Three different atoms in a one-dimensional trap

Atoms A, B and C of masses 6, 1 and 4 move on a continuous line, each in a harmonic trap with ħ = ω = 1. Pairs repel by gδ(x − x′), with g(AB) = 5, g(AC) = 10 and g(BC) = 0.5. E is the third level of even parity of the internal motion, without the centre of mass's ½.

Bounds are rounded outwards (lower ones down, upper ones up). Gaps come from the printed numbers.

In mass-scaled coordinates this is a plane oscillator, where a pair of reduced mass μ makes a δ line of strength γ = g√μ: 5√(6/7) = 4.6291 for AB, 10√(12/5) = 15.492 for AC and 0.5√(4/5) = 0.44721 for BC. Each ordering fills a wedge of angle φ, with cos²φ = (6/7) × (12/5)/6² = 2/35 (76.17°) for BAC, cos²φ = (6/7) × (4/5)/1² = 24/35 (34.10°) for ABC and cos²φ = (12/5) × (4/5)/4² = 3/25 (69.73°) for ACB. Free levels are 1, 3, 3, 3, 5, 5, 5, 5, …, and hard cores on all three pairs give 3 + 180°/76.17° in BAC, so 3 ≤ E ≤ 5.364.

In the free states with (2, 0), (1, 1) and (0, 2) quanta along and across AB, √π V = 4.6291 × [[1, 0, 0], [0, 0, 0], [0, 0, 1/2]] + 15.492 × [[0.4478, −0.1360, 0.0808], [−0.1360, 0.1616, 0.3001], [0.0808, 0.3001, 0.8906]] + 0.44721 × [[0.5196, −0.3470, 0.3233], [−0.3470, 0.6465, 0.0188], [0.3233, 0.0188, 0.3339]] ≈ [[11.799, −2.262, 1.396], [−2.262, 2.793, 4.658], [1.396, 4.658, 16.261]], with eigenvalues 0.738, 12.322 and 17.793, so first order estimates 3 + 12.322/√π = 9.952, beyond even the hard-core value.

Weinstein weakens each line by letting it act on only n Hermite modes. With G their free resolvent, each negative eigenvalue of 1/γ + G(ε) is a level lifted above ε. Take ε = 3.51 and the mode exp(−x²/2), which leaves 3.01 for the motion across. On one line G = Γ(−1.255)/2Γ(−0.755) = −0.3924. Between lines √π G = Σⱼ C(2j, j) 4⁻ʲ cos²ʲφ/(2j + 1 − ε):
AB and AC: −1/2.51 − (1/35)/0.51 + (3/2450)/1.49 + (1/17150)/3.49 + 2.92×10⁻⁶/5.49 + …, so the whole series gives G = −0.2559
AB and BC: −1/2.51 − (12/35)/0.51 + (216/1225)/1.49 + (864/8575)/3.49 + 0.0605/5.49 + …, so G = −0.5089
AC and BC: −1/2.51 − (3/50)/0.51 + (27/5000)/1.49 + 0.000540/3.49 + 5.67×10⁻⁵/5.49 + …, so G = −0.2890.
On AB, AC and BC, 1/γ + G = [[0.2160 − 0.3924, −0.2559, −0.5089], [−0.2559, 0.0645 − 0.3924, −0.2890], [−0.5089, −0.2890, 2.2361 − 0.3924]], with eigenvalues −0.639, −0.0081 and 1.99. Of four free levels under 3.51, two can stay, so E ≥ 3.51. At 3.56, [[−0.116, −0.249, −0.468], [−0.249, −0.268, −0.279], [−0.468, −0.279, 1.904]] lifts one of four, too few.

Rayleigh–Ritz with polynomials in each wedge's polar coordinates gives upper bounds. Gaps are relative to the shift from 3, about 1.45.
n | trial functions | lower | upper | gap | time
1 | hard cores | 3.51 | 5.37 | 128% | 80 ms
2 | 19 | 4.28 | 4.70 | 29% | 80 ms
4 | 61 | 4.4511 | 4.4527 | 0.11% | 0.098 s
8 | 127 | 4.45221 | 4.45247 | 0.018% | 0.15 s
16 | 271 | 4.452401 | 4.452467 | 0.0046% | 0.32 s
32 | 433 | 4.452446 | 4.452467 | 0.0014% | 1.2 s
So 4.452446 ≤ E ≤ 4.452467. Eight modes give 3.958 without AB (whose trial ⟨V⟩ is 0.158), 3.761 without AC (whose trial ⟨V⟩ is 0.044) and 4.301 without BC (whose trial ⟨V⟩ is 0.147).

The same methods enclose the other low levels of this symmetry.
level | free | bounds (lower at n = 8) | all cores hard
lowest | 1 | [2.7967, 2.7981] | 1 + 180°/76.17° ≈ 3.363 in BAC
second | 3 | [3.22406, 3.22418] | 1 + 180°/69.73° ≈ 3.581 in ACB
fourth | 3 | [4.7411, 4.7452] | 3 + 180°/69.73° ≈ 5.581 in ACB
fifth | 5 | [5.20356, 5.20391] | 1 + 360°/76.17° ≈ 5.726 in BAC
sixth | 5 | [5.511464, 5.511467] | 1 + 360°/69.73° ≈ 6.163 in ACB

Scaling all couplings:
g(AB), g(AC), g(BC) | lower at n = 16 | upper
0.5, 1, 0.05 | 3.567008 | 3.567048
2.5, 5, 0.25 | 4.211477 | 4.211525
10, 20, 1 | 4.714792 | 4.714879
50, 100, 5 | 5.33571 | 5.33594